Weighted clusters for the spin-1/2 XXZ model on the doubly decorated honeycomb lattice, J = (1, 1), Δ = 0.5

Spins 1/2 sit on the infinite honeycomb lattice with two extra sites in a row on every bond. Its 2D cell has eight sites (A1, A2, B1 to B6), and B6(−1,0) is B6 shifted by (−1,0) cells. Each cell's nine bonds form two symmetry classes:
class 1, J₁ = 1: A1–B1, A1–B2, A1–B3, A2–B4, A2–B5, A2–B6 (making three-arm stars)
class 2, J₂ = 1: B1–B4, B2–B6(−1,0), B3–B5(0,−1) (making dimers)
H = Σ J (SˣᵢSˣⱼ + SʸᵢSʸⱼ + Δ SᶻᵢSᶻⱼ) counts each bond once, with Δ = 0.5 and ħ = 1. Bound the ground-state energy per site, e.

Bounds are rounded outwards (lower ones down, upper ones up). Unless stated otherwise, gaps and percentages come from the printed numbers.

Let t₁, t₂ be the means of ⟨SˣSˣ + SʸSʸ⟩ over each class and z₁, z₂ those of ⟨SᶻSᶻ⟩ over each class. Then e = 0.75 t₁ + 0.375 t₂ + 0.375 z₁ + 0.1875 z₂. One bond splits by its total Sᶻ, with levels −0.625, 0.375, 0.125. Term by term, e ≥ −(9/8) × 0.625 > −0.7032.

Any state bounds e from above. These repeat a unit along the given cell vectors, perhaps with commuting or disjoint gates on top, so that interval arithmetic can evaluate them on the infinite lattice.
optimized unit | repeated by | e ≤
eight unentangled spins | (1,0) (0,1) | −0.2812
eight spins with 9 commuting gates exp(−iθSᶻSᶻ), one a bond, in local axes | (1,0) (0,1) | −0.3765
one 16-site cluster | (1,0) (1,−2) | −0.3774
one 16-site and one 8-site cluster joined by four 4-site gates | (1,1) (1,−2) | −0.3914

For Anderson's cluster bound, spread one cell's total couplings, 6 for t₁, 3 for t₂, 3 for z₁ and 1.5 for z₂, over the matching terms in a cluster, to make an operator W. Averaged over its symmetry copies, ⟨W⟩ = 8e in the ground state, so e ≥ λ/8 for its lowest eigenvalue λ. The weights can be tuned, and other terms added with weights that cancel over equivalent places, since neither changes that average. These are six of 27 clusters tried with tuned weights, each the best trade-off of bound and simplicity in its size range, except V, picked as a weaker contrast:
I, A1 with its three neighbours and one further site: A1, B1, B4, B2, B3
II, A1 with its three neighbours and three further sites: A1, B1, B2, B3, B4, B5(0,−1), B6(−1,0)
III, A1 with its three neighbours and five further sites: A1, B1, B4, B2, B3, B5(0,−1), B6(−1,0), A2(−1,0), A2(0,−1)
IV, B1 with its two neighbours and nine further sites: B1, B4, A1, A2, B2, B3, B5(0,−1), B6(−1,0), B5, B6, A2(−1,0), A2(0,−1)
V, a class-2 bond with its two neighbours and eight further sites: B1, B4, A1, A2, B2, B3, B5, B6, B2(1,0), B3(0,1), B5(0,−1), B6(−1,0)
VI, B1 with its two neighbours and eleven further sites: B1, B4, A1, A2, B2, B3, B5(0,−1), B6(−1,0), B5, B6, B2(1,0), B3(0,1), A2(−1,0), A2(0,−1)

The table has certified lower bounds on e, with the number of free weights in brackets. The gap is from a row's best bound to the best trial state's energy, relative to that energy's magnitude, 0.3914.
cluster | sites | bonds by class | equal weights | tuned weights | added pair terms | added four-site terms | gap | seconds
I | 5 | 3+1 | −0.4645 | −0.4395 (2) | −0.4323 (4) | −0.4298 (7) | 9.8% | 0.1
II | 7 | 3+3 | −0.4149 | none free | none free | none free | 6.0% | <0.1
III | 9 | 5+3 | −0.4408 | −0.4096 (6) | −0.4078 (22) | not run | 4.2% | 0.4
IV | 12 | 8+3 | −0.4236 | −0.4060 (10) | −0.4049 (44) | not run | 3.4% | 3
V | 12 | 6+5 | −0.4184 | −0.4075 (4) | −0.4052 (14) | not run | 3.5% | 2
VI | 14 | 8+5 | −0.4292 | −0.4040 (12) | −0.4016 (62) | not run | 2.6% | 18
On VI, tuned weights close 67% of the gap from −0.4292 and added pair terms 6.3%.

Number the sites of IV from 1 to 12. Each row's terms share its weight evenly.
for | terms | equal weight | mean in a ground state of that W | tuned weight
t₁ | 1–3 | 0.75 | −0.211 | 1.72
t₁ | 2–4 | 0.75 | −0.195 | 0.57
t₁ | 3–5, 3–6 | 1.5 | −0.285 | 3.07
t₁ | 4–9, 4–10 | 1.5 | −0.336 | 0.06
t₁ | 7–12, 8–11 | 1.5 | −0.364 | 0.58
t₂ | 1–2 | 1 | −0.419 | 1.07
t₂ | 5–8, 6–7 | 2 | −0.320 | 1.93
z₁ | 1–3 | 0.375 | −0.063 | 0.7
z₁ | 2–4 | 0.375 | −0.053 | 0.1
z₁ | 3–5, 3–6 | 0.75 | −0.100 | 1.61
z₁ | 4–9, 4–10 | 0.75 | −0.125 | 0.23
z₁ | 7–12, 8–11 | 0.75 | −0.154 | 0.36
z₂ | 1–2 | 0.5 | −0.185 | 0.68
z₂ | 5–8, 6–7 | 1 | −0.128 | 0.82
Equal weights let t₁ be −0.364 on 7–12 but −0.195 on the equivalent 2–4. Tuning gives these two terms the weights 0.29 and 0.57, and both means become −0.278 in a mixture of the tuned W's lowest states. For total Sᶻ = 0, 1, 2, 3, 4, W's lowest levels are −3.2475, −3.2477, −3.1786, −2.8863, −2.1854, and no other sector goes below the least of them. With these rounded weights, interval Cholesky factorization proves W ≥ −3.2478, so e ≥ −0.4060.

That optimum still tells apart operators that the lattice makes equivalent. Added terms equalize the sets (a), (b) and (c) in turn, each the best of up to four tried, using eight of the 34 further free weights.
set | added terms | mean just before its turn | weight
(a) | SˣSˣ + SʸSʸ on 1–5, 1–6 | 0.165 | −0.2
(a) | SˣSˣ + SʸSʸ on 2–9, 2–10 | 0.160 | −0.13
(a) | SˣSˣ + SʸSʸ on 5–6 | 0.166 | 0.06
(a) | SˣSˣ + SʸSʸ on 9–10 | 0.219 | 0.27
(b) | Sᶻ₁Sᶻ₅, Sᶻ₁Sᶻ₆ | 0.015 | −0.08
(b) | Sᶻ₂Sᶻ₉, Sᶻ₂Sᶻ₁₀ | 0.014 | −0.13
(b) | Sᶻ₅Sᶻ₆ | 0.018 | 0.06
(b) | Sᶻ₉Sᶻ₁₀ | 0.035 | 0.15
(c) | SˣSˣ + SʸSʸ on 2–11, 2–12 | −0.159 | −0.03
(c) | SˣSˣ + SʸSʸ on 4–7, 4–8 | −0.149 | 0.18
(c) | SˣSˣ + SʸSʸ on 7–11, 8–12 | −0.175 | −0.15
The 14 earlier weights are now 1.49, 0.96, 2.37, 0.81, 0.37, 1.51, 1.49, 0.73, 0.45, 1.22, 0.39, 0.21, 0.79, 0.71. With this rounding, W ≥ −3.2397, so e ≥ −0.4050, a gain of 0.001. With unrounded weights, the three steps bring 56%, 16% and 28% of the gain. The table's −0.4049 comes from a separate certificate, with all 44 free weights tuned to seven decimals.

The best lower bound is the table's entry for VI with added pair terms, whose certificate isn't printed. So −0.4016 ≤ e ≤ −0.3914, which is 0.1102 to 0.1204 below the unentangled state's −0.2812. Quantum Monte Carlo on 800 sites at temperature 1/40 gives an uncertified −0.3949 ± 0.0001, 66% of the way from the lower bound to the upper.
uncertified mean | optimum of cluster VI | best trial state | difference × coefficient in e
t₁ | −0.2732 | −0.2673 | 0.0044
t₂ | −0.3584 | −0.3520 | 0.0024
z₁ | −0.0933 | −0.0877 | 0.0021
z₂ | −0.1457 | −0.1390 | 0.0013
The last column adds up to 0.0102, which is cluster VI's gap.

Retuning cluster IV, without added terms, at other values of Δ gives these bounds, beside its uncertified means:
Δ | e ≥ | t₁ | t₂ | z₁ | z₂
−0.1 | −0.3394 | −0.29 | −0.34 | −0.07 | −0.11
0.1 | −0.3594 | −0.29 | −0.35 | −0.08 | −0.12
0.3 | −0.3816 | −0.28 | −0.36 | −0.09 | −0.13
0.7 | −0.4326 | −0.27 | −0.35 | −0.11 | −0.16
0.9 | −0.4617 | −0.26 | −0.35 | −0.12 | −0.17
1.3 | −0.5283 | −0.23 | −0.32 | −0.15 | −0.19
Used as a trial state at another Δ, the original ground state has energy e + (0.75 z₁ + 0.375 z₂)(Δ − 0.5), which can't be below that row's bound. Since e ≤ −0.3914, Δ = 1.3 gives 0.75 z₁ + 0.375 z₂ ≥ (−0.5283 + 0.3914)/0.8 ≥ −0.172 and Δ = −0.1 gives 0.75 z₁ + 0.375 z₂ ≤ (−0.3394 + 0.3914)/(−0.6) ≤ −0.086.